Weighted clusters for the mixed-spin (1, 1/2) Heisenberg model on a bond-depleted simple cubic lattice, J = (0.5, 0.2, 1)

Spins 1 (A and B sites) and 1/2 (C sites) sit on an infinite simple cubic lattice with 1/3 of its bonds removed. Its 3D cell has four sites (A, B1, B2, C), and B1(0,−1,−1) is B1 shifted by (0,−1,−1) cells. Each cell's eight bonds form three symmetry classes:
class 1, J₁ = 0.5: A–B1, A–B1(0,−1,−1), A–B2, A–B2(−1,−1,0) (making sheets)
class 2, J₂ = 0.2: B1–B2(−1,0,0), B1–B2(0,0,1) (making chains)
class 3, J₃ = 1: A–C, A–C(−1,0,−1) (making chains)
H = Σ J Sᵢ·Sⱼ counts each bond once, with ħ = 1. Bound the ground-state energy per site, e.

Bounds are rounded outwards (lower ones down, upper ones up), and a tiny safety margin can shift even round values. Unless stated otherwise, gaps and percentages come from the printed numbers.

Let c₁, c₂, c₃ be the means of ⟨S·S⟩ over each class. Then e = 0.5 c₁ + 0.1 c₂ + 0.5 c₃. Adding angular momenta shows 2c₃ ≥ −3/2 on a two-arm star (C, A, A(1,0,1)), 2c₁ + 2c₂ ≥ −5 on a four-arm star (B1, A, B2(−1,0,0), B2(0,0,1), A(0,1,1)) and 4c₁ + 2c₃ ≥ −6 on a six-arm star (A, C, C(−1,0,−1), B1, B2, B1(0,−1,−1), B2(−1,−1,0)). Multiplying by 0.15, 0.05 and 0.1 and summing gives e ≥ −1.0750.

Any state bounds e from above. These repeat a unit along the given cell vectors, perhaps with commuting or disjoint gates on top, so that interval arithmetic can evaluate them on the infinite lattice.
optimized unit | repeated by | e ≤
eight unentangled spins | (1,1,0) (1,0,1) (0,1,1) | −0.85 + 10⁻⁶
eight spins with 16 commuting gates exp(−iθSᶻSᶻ), one a bond, in local axes | (1,1,0) (1,0,1) (0,1,1) | −0.9724
two 8-site clusters | (1,1,2) (1,1,0) (1,−1,0) | −0.9249
two 8-site clusters joined by five 3-site gates | (1,1,2) (1,−1,0) (0,1,−1) | −0.9703

For Anderson's cluster bound, spread one cell's total couplings, 2 for c₁, 0.4 for c₂ and 2 for c₃, over the matching terms in a cluster, to make an operator W. Averaged over its symmetry copies, ⟨W⟩ = 4e in the ground state, so e ≥ λ/4 for its lowest eigenvalue λ. The weights can be tuned, and other terms added with weights that cancel over equivalent places, since neither changes that average. These are five of 30 clusters tried with tuned weights, each the best trade-off of bound and simplicity in its size range, except IV, picked as a weaker contrast:
I, a class-1 bond with five of its eight neighbours: A, B1, B1(0,−1,−1), B2(−1,0,0), B2(0,0,1), C, C(−1,0,−1)
II, a class-1 bond with six of its eight neighbours: A, B1, B2(−1,0,0), B2(0,0,1), B2, B2(−1,−1,0), C, C(−1,0,−1)
III, A with its six neighbours and two further sites: A, B1(0,−1,−1), B2, B2(−1,−1,0), B1, C, C(−1,0,−1), B2(−1,0,0), B2(0,0,1)
IV, a class-2 bond with four of its six neighbours and four further sites: B1, B2(−1,0,0), A, A(−1,0,0), A(0,1,0), A(0,1,1), C, C(0,1,1), C(−2,0,−1), C(−1,1,−1)
V, a class-1 bond with seven of its eight neighbours and two further sites: A, B1, B1(0,−1,−1), B2(−1,0,0), B2(0,0,1), B2, B2(−1,−1,0), C, C(−1,0,−1), A(1,0,1), A(−1,0,−1)

The table has certified lower bounds on e, with the number of free weights in brackets. The gap is from a row's best bound to the best trial state's energy, relative to that energy's magnitude, 0.9724.
cluster | sites | bonds by class | equal weights | tuned weights | added pair terms | added four-site terms | gap | seconds
I | 7 | 2+2+2 | −1.1352 | −1.1339 (1) | −1.1339 (3) | −1.1339 (6) | 17% | 0.2
II | 8 | 3+2+2 | −1.0777 | −1.0766 (1) | −1.0760 (3) | −1.0760 (6) | 11% | 0.5
III | 9 | 4+2+2 | −1.0489 | −1.0477 (2) | −1.0427 (10) | −1.0427 (35) | 7.2% | 2
IV | 10 | 4+1+4 | −1.2472 | none free | none free | none free | 28% | 0.3
V | 11 | 4+2+4 | −1.0883 | −1.0421 (3) | −1.0334 (17) | not run | 6.3% | 23
On V, tuned weights close 40% of the gap from −1.0883 and added pair terms 7.5%. The 9 sites of III beat the 10 of IV by 0.2045.

Number the sites of III from 1 to 9. Each row's terms share its weight evenly.
for | terms | equal weight | mean in a ground state of that W | tuned weight
c₁ | 1–2 | 0.5 | −1.122 | 0.5
c₁ | 1–3, 1–4 | 1 | −1.122 | 0.9
c₁ | 1–5 | 0.5 | −1.027 | 0.6
c₂ | 5–8, 5–9 | 0.4 | −1.395 | 0.4
c₃ | 1–6, 1–7 | 2 | −0.721 | 2
Equal weights let c₁ be −1.122 on 1–3 but −1.027 on the equivalent 1–5. Tuning gives these two terms the weights 0.45 and 0.60, and both means become −1.100 in a mixture of the tuned W's lowest states. For total Sᶻ = 0, 1, 2, 3, 4, W's lowest levels are −4.1912, −4.1912, −4.1912, −4.0994, −3.9556, and no other sector goes below the least of them. With these rounded weights, interval Cholesky factorization proves W ≥ −4.1912, so e ≥ −1.0478. The table's −1.0477 comes from a separate certificate, with the weights tuned to seven decimals.

That optimum still tells apart operators that the lattice makes equivalent. Added terms equalize the sets (a) and (b) in turn, each the best of up to four tried, using two of the eight further free weights.
set | added terms | mean just before its turn | weight
(a) | S·S on 2–3, 2–4 | 1.000 | 0.42
(a) | S·S on 3–5, 4–5 | 0.943 | −0.42
(b) | S·S on 2–5 | 0.924 | −0.21
(b) | S·S on 3–4 | 1.000 | 0.21
The five earlier weights are now 0.48, 0.95, 0.57, 0.4, 2. With this rounding, W ≥ −4.1718, so e ≥ −1.0430, a gain of 0.0048. With unrounded weights, the two steps bring 47% and 53% of the gain. The table's −1.0427 comes from a separate certificate, with all ten free weights tuned to seven decimals.

The best lower bound is the table's entry for V with added pair terms, whose certificate isn't printed. So −1.0334 ≤ e ≤ −0.9724, which is 0.1224 to 0.1834 below the unentangled state's −0.85. Quantum Monte Carlo on 864 sites at temperature 1/20 gives an uncertified −0.9873 ± 0.0003, 76% of the way from the lower bound to the upper.
uncertified mean | optimum of cluster V | best trial state | difference × coefficient in e
c₁ | −1.1443 | −1.1002 | 0.0221
c₂ | −1.2374 | −1.0732 | 0.0164
c₃ | −0.6748 | −0.6300 | 0.0224
The last column adds up to 0.0609, which differs from cluster V's gap of 0.0610 owing to rounding.

Retuning cluster III, without added terms, at other values of J₂ gives these bounds, beside its uncertified means:
J₂ | e ≥ | c₁ | c₂ | c₃
−0.4 | −1.1112 | −1.11 | 0.98 | −0.72
−0.2 | −1.0134 | −1.11 | 0.98 | −0.72
0 | −0.9159 | −1.12 | −0.19 | −0.72
0.4 | −1.1866 | −1.08 | −1.40 | −0.73
0.6 | −1.3276 | −1.07 | −1.42 | −0.74
1 | −1.6123 | −1.05 | −1.43 | −0.75
Used as a trial state at another J₂, the original ground state has energy e + (0.5 c₂)(J₂ − 0.2), which can't be below that row's bound. Since e ≤ −0.9724, J₂ = 1 gives c₂ ≥ (−1.6123 + 0.9724)/0.4 ≥ −1.600 and J₂ = 0 gives c₂ ≤ (−0.9159 + 0.9724)/(−0.1) ≤ −0.565.